Casimir bounds for a Heisenberg magnet in a field on a star with three arms

Site i has spin sᵢ and spin vector Sᵢ (ħ = 1). Enclose the lowest eigenvalue E₀ of
  (a) H = S₁·S₂ + S₁·S₃ + S₁·S₄ − (5/2)Σᵢ Sᵢᶻ, with all spins 1
  (b) H = S₁·S₂ + S₁·S₃ + S₁·S₄ − 3Σᵢ Sᵢᶻ, with spin 5/2 on site 1; 1/2 on sites 2, 3 and 4
  (c) H = S₁·S₂ + S₁·S₃ + S₁·S₄ − Σᵢ Sᵢᶻ, with all spins 1/2
  (d) H = S₁·S₂ + S₁·S₃ + S₁·S₄ − (7/2)Σᵢ Sᵢᶻ, with all spins 1

(a) Giving each term its own lowest eigenvalue, E₀ ≥ −16. Larger blocks can do better, and the addition of angular momenta solves some of them.

If the spins of two groups of sites add up to p ≥ q, the scalar product of their spin vectors is at least −q(p + 1). Two groups of sites whose spins add up to p and q have, at total spin S, a scalar product of at least [S(S+1) − p(p+1) − q(q+1)]/2. When a block's field μ equals one of its allowed values of S, S(S+1)/2 − μS is least there. Allowing single bonds to take shares of the field, write H as the sum of the left sides in
  2(−S₂ᶻ) ≥ −2
  (3/2)(−S₃ᶻ) ≥ −3/2
  (3/2)(−S₄ᶻ) ≥ −3/2
  (1/2)S₁·S₂ ≥ −(1/2)·1·2 = −1
  (1/2)[S₁·S₂ − (S₁ + S₂)ᶻ] ≥ (1/2)[(2 − 2·2)/2 − 1] = −1
  S₁·S₃ − (S₁ + S₃)ᶻ ≥ (2 − 2·2)/2 − 1 = −2
  S₁·S₄ − (S₁ + S₄)ᶻ ≥ −2
The shared terms add up: −2 − 1/2 = −5/2 for S₂ᶻ; −3/2 − 1 = −5/2 for S₃ᶻ, S₄ᶻ; 1/2 + 1/2 = 1 for S₁·S₂; −1/2 − 1 − 1 = −5/2 for S₁ᶻ. So E₀ ≥ −11.

Allowing stars (a site with some of its neighbours), write H as the sum of the left sides in
  (1/6)S₁·(S₂ + S₃ + S₄) ≥ −(1/6)·1·4 = −2/3
  (5/6)[S₁·(S₂ + S₃ + S₄) − 3(S₁ + S₂ + S₃ + S₄)ᶻ] ≥ (5/6)[(12 − 2 − 12)/2 − 9] = −25/3
Here 1/6 + 5/6 = 1 for S₁·S₂, S₁·S₃, S₁·S₄; −(5/6)·3 = −5/2 for S₁ᶻ, S₂ᶻ, S₃ᶻ, S₄ᶻ. So E₀ ≥ −9.

For an upper bound, take the state with
  S₁ and S₂ + S₃ + S₄ (spin 3) coupled to spin 2 up, with scalar product −4 and ⟨S₁ᶻ⟩ = −2/3, ⟨S₂ᶻ⟩ = ⟨S₃ᶻ⟩ = ⟨S₄ᶻ⟩ = 8/9
In a group of sites at its largest spin p, Sᵢ acts as sᵢ/p times the group's spin, and an inner bond gives sᵢsⱼ. The moments follow from a rule: if spins p and q are coupled to total spin S with Sᶻ = S, the first has the mean z component [S(S+1) + p(p+1) − q(q+1)]/(2S + 2). This gives ⟨H⟩ = −4/3 − 4/3 − 4/3 − (5/2)·2 = −9. The bounds meet, so E₀ = −9.

(b) Term by term, E₀ ≥ −69/4.

Allowing single bonds to take shares of the field, write H as the sum of the left sides in
  3(−S₃ᶻ) ≥ −3/2
  3(−S₄ᶻ) ≥ −3/2
  S₁·S₂ − 3(S₁ + S₂)ᶻ ≥ (12 − 35/4 − 3/4)/2 − 9 = −31/4
  S₁·S₃ ≥ −(1/2)·(7/2) = −7/4
  S₁·S₄ ≥ −7/4
Here −1·3 = −3 for S₁ᶻ, S₂ᶻ. So E₀ ≥ −57/4 = −14.25.

Allowing stars, write H as the sum of the left sides in
  S₁·(S₂ + S₃ + S₄) − 3(S₁ + S₂ + S₃ + S₄)ᶻ ≥ (12 − 35/4 − 15/4)/2 − 9 = −37/4
Here −1·3 = −3 for S₁ᶻ, S₂ᶻ, S₃ᶻ, S₄ᶻ. So E₀ ≥ −37/4 = −9.25.

For an upper bound, take the state with
  S₂ + S₃ + S₄ (spin 3/2) and S₁ coupled to spin 2 up, with scalar product −13/4 and ⟨S₁ᶻ⟩ = 11/6, ⟨S₂ᶻ⟩ = ⟨S₃ᶻ⟩ = ⟨S₄ᶻ⟩ = 1/18
This gives ⟨H⟩ = −13/12 − 13/12 − 13/12 − 3·2 = −37/4 = −9.25. The bounds meet, so E₀ = −37/4 = −9.25.

(c) Term by term, E₀ ≥ −17/4.

Allowing single bonds to take shares of the field, write H as the sum of the left sides in
  −S₃ᶻ ≥ −1/2
  −S₄ᶻ ≥ −1/2
  S₁·S₂ − (S₁ + S₂)ᶻ ≥ (2 − 2·(3/4))/2 − 1 = −3/4
  S₁·S₃ ≥ −(1/2)·(3/2) = −3/4
  S₁·S₄ ≥ −3/4
So E₀ ≥ −13/4 = −3.25.

Allowing stars, write H as the sum of the left sides in
  (1/2)S₁·(S₂ + S₃ + S₄) ≥ −(1/2)·(1/2)·(5/2) = −5/8
  (1/2)[S₁·(S₂ + S₃ + S₄) − 2(S₁ + S₂ + S₃ + S₄)ᶻ] ≥ (1/2)[(6 − 3/4 − 15/4)/2 − 4] = −13/8
Here 1/2 + 1/2 = 1 for S₁·S₂, S₁·S₃, S₁·S₄; −(1/2)·2 = −1 for S₁ᶻ, S₂ᶻ, S₃ᶻ, S₄ᶻ. So E₀ ≥ −9/4 = −2.25.

For an upper bound, take the state with
  S₂ + S₃ + S₄ (spin 3/2) and S₁ coupled to spin 1 up, with scalar product −5/4 and ⟨S₁ᶻ⟩ = −1/4, ⟨S₂ᶻ⟩ = ⟨S₃ᶻ⟩ = ⟨S₄ᶻ⟩ = 5/12
This gives ⟨H⟩ = −5/12 − 5/12 − 5/12 − 1 = −9/4 = −2.25. The bounds meet, so E₀ = −9/4 = −2.25.

(d) Term by term, E₀ ≥ −20.

Allowing single bonds to take shares of the field, write H as the sum of the left sides in
  (5/2)(−S₂ᶻ) ≥ −5/2
  2(−S₃ᶻ) ≥ −2
  (5/2)(−S₄ᶻ) ≥ −5/2
  S₁·S₂ − (S₁ + S₂)ᶻ ≥ −2
  (1/2)[S₁·S₃ − (S₁ + S₃)ᶻ] ≥ −1
  (1/2)[S₁·S₃ − 2(S₁ + S₃)ᶻ] ≥ (1/2)[(6 − 2·2)/2 − 4] = −3/2
  S₁·S₄ − (S₁ + S₄)ᶻ ≥ −2
Here −5/2 − 1 = −7/2 for S₂ᶻ, S₄ᶻ; −2 − 1/2 − (1/2)·2 = −7/2 for S₃ᶻ; −1 − 1/2 − (1/2)·2 − 1 = −7/2 for S₁ᶻ; 1/2 + 1/2 = 1 for S₁·S₃. So E₀ ≥ −27/2 = −13.5.

Allowing stars, write H as the sum of the left sides in
  (1/2)[S₁·(S₂ + S₃ + S₄) − 3(S₁ + S₂ + S₃ + S₄)ᶻ] ≥ (1/2)[(12 − 2 − 12)/2 − 9] = −5
  (1/2)[S₁·(S₂ + S₃ + S₄) − 4(S₁ + S₂ + S₃ + S₄)ᶻ] ≥ (1/2)[(20 − 2 − 12)/2 − 16] = −13/2
Here 1/2 + 1/2 = 1 for S₁·S₂, S₁·S₃, S₁·S₄; −(1/2)·3 − (1/2)·4 = −7/2 for S₁ᶻ, S₂ᶻ, S₃ᶻ, S₄ᶻ. So E₀ ≥ −23/2 = −11.5.

For an upper bound, take the state with
  S₂ + S₃ + S₄ (spin 3) and S₁ coupled to spin 3 up, with scalar product −1 and ⟨S₁ᶻ⟩ = 1/4, ⟨S₂ᶻ⟩ = ⟨S₃ᶻ⟩ = ⟨S₄ᶻ⟩ = 11/12
This gives ⟨H⟩ = −1/3 − 1/3 − 1/3 − (7/2)·3 = −23/2 = −11.5. The bounds meet, so E₀ = −23/2 = −11.5.